Slowest relaxation of a stirred mixture of 3 species

N particles react by
2A ⇌ A + C, k = 2 forward, 1 back
A + B ⇌ 2B, k = 1 forward, 1 back
A + C ⇌ B + C, k = 1 forward, 1 back
2B ⇌ B + C, k = 4 forward, 2 back
B + C ⇌ 2C, k = 2 forward, 1 back
at rates k·nn′/N, or k·n(n − 1)/N for like reactants. Bound the master equation's least nonzero decay rate Δ, over all compositions, as N → ∞.

All bounds are rounded outwards (lower ones down, upper ones up). The percentage width comes from the printed bounds.

Write dp/dt = −Hp/N. Detailed balance holds at A:B:C = 1:1:2, so H is similar to a sum of positive terms hᵢⱼ, one for each pair of particles. Two particles: H = [[4,0,−1,0,0,0], [0,1,0,−2,0,0], [−4,0,2,0,−1,0], [0,−1,0,10,−2,0], [0,0,−1,−8,5,−2], [0,0,0,0,−2,2]] on AA,AB,AC,BB,BC,CC. So a pair term has norm at most 12.466.

Upper bounds. The fractions obey a′ = −2a² − ab + b² + bc, b′ = ab + ac − 5b² − bc + c², c′ = 2a² − ac + 4b² − c². Near an equilibrium, linear observables are eigenfunctions up to an error of order 1/√N, so each nonzero eigenvalue x of the linearized dynamics is at least Δ. Its matrix is minus the Jacobian. For example, by composition A:B:C,
1:1:2 has [[5,−3,−1], [−3,11,−4], [−2,−8,5]]/4, x(4x² − 21x + 23) = 0, so Δ ≤ (21 − √73)/8 ≤ 1.557.

Lower bounds. H² sums products of pair terms that coincide (≥ 0), share one particle (T) or are disjoint (R ≥ 0). If T + tR ≥ κH for n particles and some fixed t, averaging over the n-subsets of N particles gives T + tR(n − 3)/(N − 3) ≥ κH(N − 2)/(n − 2). For large N the left side is at most H², so Δ ≥ κ/(n − 2). For n = 3, κ is the least generalized eigenvalue away from the zero mode. On the class of connected states on which H acts:
AAA,AAB,AAC,ABB,ABC,ACC,BBB,BBC,BCC,CCC: H = [[12,0,−2,0,0,0,0,0,0,0], [0,6,0,−2,−1,0,0,0,0,0], [−12,0,8,0,−1,−2,0,0,0,0], [0,−2,0,12,−2,0,−6,0,0,0], [0,−4,−2,−8,8,−2,0,−4,0,0], [0,0,−4,0,−2,6,0,0,−2,0], [0,0,0,−2,0,0,30,−4,0,0], [0,0,0,0,−2,0,−24,20,−6,0], [0,0,0,0,0,−2,0,−12,12,−6], [0,0,0,0,0,0,0,0,−4,6]], T = [[108,0,−28,0,1,4,0,0,0,0], [0,18,2,−6,−8,2,12,2,0,0], [−168,4,60,0,−5,−16,0,4,2,0], [0,−6,0,52,−8,0,−186,24,0,0], [12,−32,−10,−32,40,−10,120,−76,18,0], [48,8,−32,0,−10,26,0,24,−22,6], [0,4,0,−62,10,0,654,−140,20,0], [0,4,4,48,−38,12,−840,366,−118,24], [0,0,4,0,18,−22,240,−236,144,−66], [0,0,0,0,0,4,0,32,−44,36]], κ = 0.86098
So Δ ≥ 0.860.

Lower bounds on Δ as n grows. Knabe's version uses only the n-particle gap ε and the pair term's norm, and the other columns are κ/(n − 2):
n | largest matrix | gap ε of H ≥ | Knabe (ε − 12.466)/(n − 2) | t = 0 | t = 1 | t = 100 | seconds
3 | 10 | 2.522 | none | 0.860 | 0.860 | 0.860 | 0.02
4 | 15 | 3.973 | none | 1.14 | 1.21 | 1.537 | 0.02
5 | 21 | 5.471 | none | 1.15 | 1.26 | 1.5473 | 0.02
7 | 36 | 8.531 | none | 1.16 | 1.33 | 1.5522 | 0.03
10 | 66 | 13.17 | 0.088 | 1.17 | 1.39 | 1.5543 | 0.04
15 | 136 | 20.94 | 0.651 | 1.18 | 1.44 | 1.5554 | 0.09
25 | 351 | 36.51 | 1.04 | 1.19 | 1.487 | 1.55615 | 0.7

So 1.55615 ≤ Δ ≤ 1.557, a width of 0.055% of the upper bound. A worst state (uncertified) at n = 25, t = 100 has mean composition 27:24:49%, against 25:25:50% for the best equilibrium above.